Order of two Bloch levels at M in a hexagonal lattice with space group P6₃mc

A particle in the infinite continuum has H = −∇² + V, with

V = 0.4 C₁ − 0.5 C₂ + 0.4 C₃
C₁ = cos 2z
C₂ = [sin x − sin y − sin(x − y)] sin z
C₃ = [sin x − sin y − sin(x − y)] cos z

The coordinates are the phases bᵢ·r of the cell's reciprocal basis, so ∇² = ∂x² + ∂x∂y + ∂y² + 0.25∂z², with energies in units of ħ²b₁²/2m. Reciprocal vectors G = (h, j, l) have integer entries, and |G|² = h² + hj + j² + 0.25l².

At Bloch vector k = (1/2, 0, 0), sector A is even under (x, y, z) → (−x, −x + y, z + π) and (x, x − y, z). Sector B is even under (x, x − y, z), and odd under (−x, −x + y, z + π). Bound their lowest levels, E_A and E_B, and Δ = E_B − E_A.

Bounds are rounded outwards (lower ones down, upper ones up), and each term in a sum's upper bound is rounded up. Percentages, and bounds on Δ for this V, come from the printed numbers.

Term by term V ≥ −(0.4×1 + 0.5×3 + 0.4×3) = −3.1, and subdividing the cell proves V ≥ v = −1.89.

Sector A has symmetrized waves of kinetic energy 0.25, 0.5, 0.5, …, of which eight are needed.

function | kinetic energy t | mean square
f₁ = cos(x/2) | 0.25 | 1/2
f₂ = sin(x/2) sin z | 0.5 | 1/4
f₃ = sin(x/2) cos z | 0.5 | 1/4
f₄ = cos(x/2) cos 2z | 1.25 | 1/4
f₅ = sin(3x/2 − y) sin z + sin(x/2 + y) sin z | 2 | 1/2
f₆ = sin(3x/2 − y) cos z + sin(x/2 + y) cos z | 2 | 1/2
f₇ = sin(3x/2) sin z | 2.5 | 1/4
f₈ = sin(3x/2) cos z | 2.5 | 1/4

C₁f₁ = f₄
C₂f₁ = (1/2) f₂ − (1/2) f₅ + (1/2) f₇
C₃f₁ = (1/2) f₃ − (1/2) f₆ + (1/2) f₈
Vf₁ = −0.25 f₂ + 0.2 f₃ + 0.4 f₄ + 0.25 f₅ − 0.2 f₆ − 0.25 f₇ + 0.2 f₈

So f₁ has energy θ = 0.25, and squared couplings (after normalization) w₂ = 0.25²/2 = 0.03125, w₃ = 0.2²/2 = 0.02, w₄ = 0.4²/2 = 0.08, w₅ = 0.25² = 0.0625, w₆ = 0.2² = 0.04, w₇ = 0.25²/2 = 0.03125 and w₈ = 0.2²/2 = 0.02. W = V − v is nonnegative with mean 1.89 in f₁, so Cauchy–Schwarz gives W ≥ |Wf₁⟩⟨Wf₁|/⟨f₁, Wf₁⟩ (Aronszajn). This rank-one term lifts the lowest level of −∇² + v from −1.64 to at least E, for any E between that and the next level, −1.39, at which Σ w/(t + v − E) ≤ 1.89²/(E + 1.64) − 1.89. At E = −1.4 the left side is 0.05125/0.01 + 0.08/0.76 + 0.1025/1.51 + 0.05125/2.01 ≤ 5.125 + 0.106 + 0.068 + 0.026 = 5.325 and the right is at least 12.993, so E_A ≥ −1.4. V averages −0.2 in f₂, so f₁ + u f₂ has energy (0.25 − 0.25 u + 0.15 u²)/(1 + 0.5 u²), and u = 1.2 gives E_A ≤ 0.10.

Sector B starts at t = 0.25, 0.5, 0.5, …, of which ten are needed.

function | t | mean square
g₁ = sin(x/2) | 0.25 | 1/2
g₂ = cos(x/2) cos z | 0.5 | 1/4
g₃ = cos(x/2) sin z | 0.5 | 1/4
g₄ = cos(x/2 − y) cos z | 1 | 1/4
g₅ = cos(x/2 − y) sin z | 1 | 1/4
g₆ = sin(x/2) cos 2z | 1.25 | 1/4
g₇ = cos(3x/2 − y) cos z + cos(x/2 + y) cos z | 2 | 1/2
g₈ = cos(3x/2 − y) sin z + cos(x/2 + y) sin z | 2 | 1/2
g₉ = cos(3x/2) cos z | 2.5 | 1/4
g₁₀ = cos(3x/2) sin z | 2.5 | 1/4

C₁g₁ = g₆
C₂g₁ = (1/2) g₃ − g₅ + (1/2) g₈ − (1/2) g₁₀
C₃g₁ = (1/2) g₂ − g₄ + (1/2) g₇ − (1/2) g₉
Vg₁ = 0.2 g₂ − 0.25 g₃ − 0.4 g₄ + 0.5 g₅ + 0.4 g₆ + 0.2 g₇ − 0.25 g₈ − 0.2 g₉ + 0.25 g₁₀

Here θ = 0.25, and w₂ = 0.2²/2 = 0.02, w₃ = 0.25²/2 = 0.03125, w₄ = 0.4²/2 = 0.08, w₅ = 0.5²/2 = 0.125, w₆ = 0.4²/2 = 0.08, w₇ = 0.2² = 0.04, w₈ = 0.25² = 0.0625, w₉ = 0.2²/2 = 0.02 and w₁₀ = 0.25²/2 = 0.03125. Now W has mean 1.89, and E = −1.4 lies between −1.64 and −1.39. The sum is 0.05125/0.01 + 0.205/0.51 + 0.08/0.76 + 0.1025/1.51 + 0.05125/2.01 ≤ 5.125 + 0.402 + 0.106 + 0.068 + 0.026 = 5.727, against 1.89²/0.24 − 1.89 ≥ 12.993, so E_B ≥ −1.4. V averages −0.2 in g₅, so g₁ + u g₅ has energy (0.25 + 0.5 u + 0.4 u²)/(1 + 0.5 u²), and u = −0.69 gives E_B ≤ 0.08.

So far −1.5 ≤ Δ ≤ 1.48, which leaves the order open. Now let P project on a sector's n functions of least kinetic energy, listed above or not. Ritz's upper bound ignores the rest. Schur's lower bound keeps the couplings to them, but lowers V to −1.89 among them. Aronszajn's lowers W = V + 1.89 ≥ 0 to WP(PWP)⁻¹PW, and also bounds the second level, which Temple's inequality needs.

sector | n | Ritz (upper) | Schur | Aronszajn | Temple | (upper − best lower)/splitting | time
A | 1 | 0.25 | −1.43 | −1.40 | no bound | 1.1×10⁴% | 5 ms
A | 3 | 0.08 | −1.29 | −1.16 | no bound | 8338% | 6 ms
A | 9 | −0.16 | −0.51 | −0.43 | −1.69 | 1816% | 6 ms
A | 21 | −0.272 | −0.307 | −0.302 | −0.429 | 202% | 7 ms
A | 50 | −0.29151 | −0.29221 | −0.29217 | −0.29908 | 4.4% | 11 ms
A | 111 | −0.2920423 | −0.2920453 | −0.2920452 | −0.2921031 | 0.019% | 31 ms
A | 246 | −0.29204484 | −0.29204485 | −0.29204485 | −0.29204487 | 6.7×10⁻⁵% | 0.1 s
B | 1 | 0.25 | −1.44 | −1.40 | no bound | 1.1×10⁴% | 4 ms
B | 3 | 0.08 | −1.10 | −0.97 | no bound | 7060% | 4 ms
B | 7 | −0.16 | −0.58 | −0.48 | −19.16 | 2152% | 7 ms
B | 17 | −0.279 | −0.332 | −0.324 | −0.456 | 303% | 5 ms
B | 40 | −0.3055 | −0.3075 | −0.3073 | −0.3204 | 12% | 8 ms
B | 89 | −0.306899 | −0.306920 | −0.306920 | −0.307207 | 0.14% | 20 ms
B | 201 | −0.30691677 | −0.30691679 | −0.30691679 | −0.30691703 | 0.00013% | 71 ms

Hence −0.01487195 ≤ Δ ≤ −0.01487192, and B is lower. The table's percentages take the splitting as 0.014871935. Among all the levels at this k (uncertified), E_A is band 2 and E_B is band 1.

First-order perturbation theory gives Δ = 0, missing the splitting. Second order gives 0.25 − 0.05125/0.25 − 0.08/1 − 0.1025/1.75 − 0.05125/2.25 ≈ −0.11635 for A, which is provably too high, by about 1181% of |Δ|. For B it gives 0.25 − 0.05125/0.25 − 0.205/0.75 − 0.08/1 − 0.1025/1.75 − 0.05125/2.25 ≈ −0.38968, which is provably too low, by about 557% of |Δ|.

With λV in place of V, the two unrounded second-order sums predict Δ ≈ −0.2733 λ².

λ | predicted | certified Δ
−1 | −0.273 | [−0.0198, −0.0197]
0.25 | −0.0171 | [−0.0148, −0.0147]
0.5 | −0.0683 | [−0.0297, −0.0296]
1 | −0.273 | [−0.0149, −0.0148]
2 | −1.09 | [−0.00189, −0.00188]
4 | −4.37 | [−0.000059, −0.000058]